A sum of squares for a Heisenberg magnet on an infinite decorated chain of four sites per cell

Site i has spin sᵢ and spin vector Sᵢ (ħ = 1). H is the sum of h over all shifts of the site numbers by multiples of 4. Enclose the ground-state energy per cell, e₀, for
  h = S₁·S₂ + 3S₁·S₄ + 3S₁·S₅ + 2S₂·S₃ + S₂·S₇ + 2S₃·S₆, with all spins 1/2

Bounds are rounded outwards (lower ones down, upper ones up). Percentages come from the rounded numbers as printed.

The aim is to write the energy as a constant plus squares A†A, whose means cannot be negative. Write [i j] for 4Sᵢ·Sⱼ. For spins ½, [i j]² = 3 − 2[i j] and [i j][j k] + [j k][i j] = 2[i k]. H is unchanged by shifts. Average the ground state over them, and write ≃ between operators that then have equal means. Let K = 4h = [1 2] + 3[1 4] + 3[1 5] + 2[2 3] + [2 7] + 2[3 6], and take
  A₁ = 5 − 2[2 6] + [6 7]
    A₁² = 40 − 28[2 6] + 8[6 7] − 4[2 7] ≃ 40 − 28[2 6] + 8[2 3] − 4[2 7]
  A₂ = 9 + [2 7] + 2[6 7] + 2[7 10]
    A₂² = 108 + 16[2 7] + 28[6 7] + 28[7 10] + 4[2 6] + 4[2 10] + 8[6 10] ≃ 108 + 16[2 7] + 28[2 3] + 28[3 6] + 12[2 6] + 4[2 10]
  A₃ = [1 5] − [1 6] + 2[1 8]
    A₃² = 18 − 2[1 5] − 2[5 6] + 4[5 8] − 2[1 6] − 4[6 8] − 8[1 8] ≃ 18 − 2[1 5] − 2[1 2] + 4[1 4] − 2[1 6] − 4[2 4] − 8[1 8]
  A₄ = 12 + 2[1 5] + [5 6] + 3[5 8] + [5 9]
    A₄² = 189 + 40[1 5] + 22[5 6] + 54[5 8] + 22[5 9] + 4[1 6] + 12[1 8] + 4[1 9] + 6[6 8] + 2[6 9] + 6[8 9] ≃ 189 + 62[1 5] + 22[1 2] + 54[1 4] + 4[1 6] + 12[1 8] + 4[1 9] + 6[2 4] + 2[2 5] + 6[4 5]
Let W = A₁² + 4A₂² + 3A₃² + 3A₄², and compare it with the energy term by term:
operator | coefficient in W | in 60K
[1 2] | 3·(−2) + 3·22 = 60 | 60
[1 4] | 3·4 + 3·54 = 174 | 180
[1 5] | 3·(−2) + 3·62 = 180 | 180
[2 3] | 8 + 4·28 = 120 | 120
[2 7] | −4 + 4·16 = 60 | 60
[3 6] | 4·28 = 112 | 120
[2 6] | −28 + 4·12 = 20 | 0
[2 10] | 4·4 = 16 | 0
[1 6] | 3·(−2) + 3·4 = 6 | 0
[2 4] | 3·(−4) + 3·6 = 6 | 0
[1 8] | 3·(−8) + 3·12 = 12 | 0
[1 9] | 3·4 = 12 | 0
[2 5] | 3·2 = 6 | 0
[4 5] | 3·6 = 18 | 0
1 | 40 + 4·108 + 3·18 + 3·189 = 1093 | 0
So 60K ≃ W − 1093 + 6[1 4] + 8[3 6] − 20[2 6] − 16[2 10] − 6[1 6] − 6[2 4] − 12[1 8] − 12[1 9] − 6[2 5] − 18[4 5]. As ⟨W⟩ ≥ 0 and each bracket is −3 or 1, 4e₀ ≥ (−1093 − 18 − 24 − 20 − 16 − 6 − 6 − 12 − 12 − 6 − 18)/60 = −1231/60 ≥ −20.5167.

For an upper bound, take the state, repeated every eight sites, with
  S₂ + S₆ (spin 1) and S₃ + S₇ (spin 1) coupled to spin 0, with scalar product −2
  the singlets S₁·S₄ = S₅·S₈ = −3/4
In a group of sites at its largest spin p, Sᵢ acts as sᵢ/p times the group's spin, and an inner bond gives sᵢsⱼ. A bond between separate factors of the state gives ⟨Sᵢᶻ⟩⟨Sⱼᶻ⟩. Two cells give e₀ ≤ [3·(−3/4) + 2·(−1/2) − 1/2 + 2·(−1/2) + 3·(−3/4) + 2·(−1/2)]/2 = −4.

Hence −5.1292 ≤ e₀ ≤ −4, a gap of 28% of the trial energy's depth below the spectrum's mean (at 0). A ring of 12 sites gives −4.663 (uncertified).